Spectral gap of a quantum graph with 13 vertices and 15 wires

The wires are AB, BD, CF, DF, DG, EK, FL, HM of length 1; AH, AI, BC, CJ, DE, EG, GH of length 2. The Hamiltonian is −d²/dx², with ψ continuous and outgoing slopes that add up to zero at each vertex, so λ₁ = 0. Bound the gap λ₂. Which wire's length matters most?

Bounds are rounded outwards (lower ones down, upper ones up). Percentages and ratios come from the printed bounds.

Cutting AI, CJ, EK, FL or HM disconnects the graph, so rearrangement compares it only with an interval of the same length 22 (Nicaise): λ₂ ≥ π²/484 ≥ 0.0203.

From above, take ψ linear on each wire, with A = −4, B = 0, C = 7, D = 1, E = −1, F = 5, G = −2, H = −6, I = −6, J = 11, K = −1, L = 6, M = −7.

wire | ℓ | ∫ψ′² | ∫ψ | ∫ψ²
AB | 1 | 16 | −2 | 16/3
AH | 2 | 2 | −10 | 152/3
AI | 2 | 2 | −10 | 152/3
BC | 2 | 49/2 | 7 | 98/3
BD | 1 | 1 | 1/2 | 1/3
CF | 1 | 4 | 6 | 109/3
CJ | 2 | 8 | 18 | 494/3
DE | 2 | 2 | 0 | 2/3
DF | 1 | 16 | 3 | 31/3
DG | 1 | 9 | −1/2 | 1
EG | 2 | 1/2 | −3 | 14/3
EK | 1 | 0 | −1 | 1
FL | 1 | 1 | 11/2 | 91/3
GH | 2 | 8 | −8 | 104/3
HM | 1 | 1 | −13/2 | 127/3
all | 22 | 95 | −1 | 1397/3

With its mean removed, λ₂ ≤ 95/(1397/3 − (−1)²/22) = 6270/30731 ≤ 0.2041.

On all such functions, ∫ψ′² − 0.18∫ψ² has the diagonal (1.7, 2.26, 1.7, 3.2, 1.7, 2.82, 1.7, 1.7, 0.38, 0.38, 0.94, 0.94, 0.94) and the off-diagonals −1.03 for ℓ = 1 and −0.56 for ℓ = 2. Of its pivots 1.70, 1.64, 1.51, 2.47, 1.57, 1.41, 0.546, 0.236, −1.86, 0.274, 0.291, 0.535, 0.156, one is negative, so these functions' gap exceeds 0.18. The rest of a general ψ vanishes at the vertices, adds its energy without a cross term, and costs at least π²/4. By Cauchy–Schwarz, 1/λ₂ ≤ 1/0.18 + 4/π², so λ₂ ≥ 0.1677. Dividing the wires into equal elements, the same two arguments give:

length | nodes | lower | upper | width/upper | time
1 | 20 | 0.1912 | 0.1951 | 2.0% | 2 ms
1/2 | 42 | 0.19180 | 0.19274 | 0.49% | 3 ms
1/4 | 86 | 0.19192 | 0.19217 | 0.13% | 7 ms
1/8 | 174 | 0.191959 | 0.192018 | 0.031% | 20 ms

On a wire of length ℓ, a solution of energy k² is fixed by its end values, which allows an exact count. The number of levels below k² is Σ⌊kℓ/π⌋ plus the number of negative Gaussian pivots of the vertex matrix with diagonal Σ cot kℓ and off-diagonals −1/sin kℓ.

Here every kℓ is below π, so only the pivots count.

k | pivots, A to M | count
0.43814 | 3.80, 3.64, 3.33, 5.50, 3.49, 3.01, 0.908, −1.13, 3.71, 0.460, 0.447, 0.986, 7.1×10⁻⁵ | 1
0.43815 | 3.80, 3.64, 3.33, 5.50, 3.49, 3.01, 0.908, −1.13, 3.70, 0.460, 0.447, 0.986, −0.00015 | 2

The count alone gives 0.1919666 ≤ λ₂ ≤ 0.1919755, and its lower bound is 9.5 times the first one.

Shortening a wire cannot lower λ₂. Here each in turn loses a length of 1/2.

wire | trial ψ at its vertices | new λ₂ ≥ | new λ₂ ≤ | change of midpoint
BC | 0, 7 | 0.20744 | 0.20745 | +8.1%
AB | −4, 0 | 0.20753 | 0.20754 | +8.1%
CJ | 7, 11 | 0.20931 | 0.20932 | +9.0%
DF | 1, 5 | 0.20702 | 0.20703 | +7.8%
GH | −2, −6 | 0.20012 | 0.20013 | +4.2%
DG | 1, −2 | 0.19961 | 0.19962 | +4.0%
AH | −4, −6 | 0.19892 | 0.19893 | +3.6%
AI | −4, −6 | 0.19661 | 0.19662 | +2.4%
CF | 7, 5 | 0.20201 | 0.20202 | +5.2%
DE | 1, −1 | 0.19268 | 0.19269 | +0.37%
BD | 0, 1 | 0.19243 | 0.19245 | +0.24%
EG | −1, −2 | 0.19256 | 0.19257 | +0.31%
FL | 5, 6 | 0.19711 | 0.19712 | +2.7%
HM | −6, −7 | 0.19972 | 0.19974 | +4.0%
EK | −1, −1 | 0.19202 | 0.19203 | +0.03%

Among these, the largest rise is 9.0%, for CJ.